Exact dimer ground states of a spin-(½, ½, 1) chain with one dimer and a lone spin per cell

Each cell n ∈ ℤ has spins aₙ, bₙ and cₙ of lengths ½, ½ and 1 (ħ = 1), in that order. With Tₙ = aₙ + bₙ,

H = D + λV, D = Σₙ 0.5 Tₙ², V = Σₙ [bₙ·Tₙ₊₁ + cₙ·Tₙ₊₁ + cₙ₊₁·Tₙ].

Singlets on these dimers have energy 0. Bracket the range −λ₋ ≤ λ ≤ λ₊ in which no state is lower.

Bounds are rounded outwards (lower ones down, upper ones up), but values after ≈ are rounded to the nearest. Percentages come from the printed bounds.

If C is a spin, or a sum of spins, outside a dimer of total spin T, and has length at most ℓ, then −r T²/2 ≤ C·T ≤ ℓ T²/2, with r = 1 for ℓ = ½ and ℓ + 1 otherwise, the triplet being the worst case. H ≥ 0 as long as each dimer's term in D pays for its terms in λV.

For λ > 0, the terms of V, grouped by dimer, obey (bₙ₋₁ + cₙ₋₁ + cₙ₊₁)·Tₙ ≥ −(7/2) Tₙ²/2, so λ₊ ≥ 2/7.

Any state with ⟨λV⟩ < 0 wins once |λ| > ⟨D⟩/|⟨V⟩|. Trial states that gained little or nothing are left out. As a product state that repeats every two cells, couple b₁ + c₁ (spin 3/2) with a₂ to total spin 1, pointing down, so that ⟨b₁·a₂⟩ = −5/12, ⟨c₁·a₂⟩ = −5/6, ⟨bᶻ₁⟩ = −5/12, ⟨cᶻ₁⟩ = −5/6 and ⟨aᶻ₂⟩ = 1/4; likewise b₂ + c₂ with a₃, pointing up. Per cell this has ⟨D⟩ = 41/48 and ⟨V⟩ = −335/144, so λ₊ ≤ 123/335 ≈ 0.3672. The best state of a finite run, with singlets and unpolarized lone spins elsewhere, gives λ₊ ≤ 1/3 on c₁…c₃, 0.3183 on a₁…c₃ (total spin 1) and 0.3071 on c₁…c₄ (1). Sharing each term among its copies in a cluster, equally or optimally, gives these lower bounds on λ₊:

best cluster tried of each length | equal shares | optimized | short of 0.3071 by | time
a₁…c₂ | 0.225 | 0.229 | 25% | 0.04 s
c₁…c₃ | 0.215 | 0.267 | 13% | 0.09 s
b₁…c₃ | 0.197 | 0.286 | 6.9% | 0.1 s
a₁…c₃ | 0.212 | 0.286 | 6.9% | 0.3 s
c₁…c₄ | 0.238 | 0.286 | 6.9% | 4 s
a₁…b₄ | 0.191 | 0.286 | 6.9% | 11 s

So 0.286 ≤ λ₊ ≤ 0.3071. The lower bound comes from the row b₁…c₃, and the upper from the finite run c₁…c₄, by separate certificates that are not printed.

For λ < 0, the terms of −V, grouped by dimer, obey −(bₙ₋₁ + cₙ₋₁ + cₙ₊₁)·Tₙ ≥ −(5/2) Tₙ²/2, so λ₋ ≥ 2/5.

As a product state that repeats every cell, point a₁, b₁, c₁ up. Per cell this has ⟨D⟩ = 1 and ⟨V⟩ = 5/2, so λ₋ ≤ 2/5. So λ₋ = 2/5 exactly.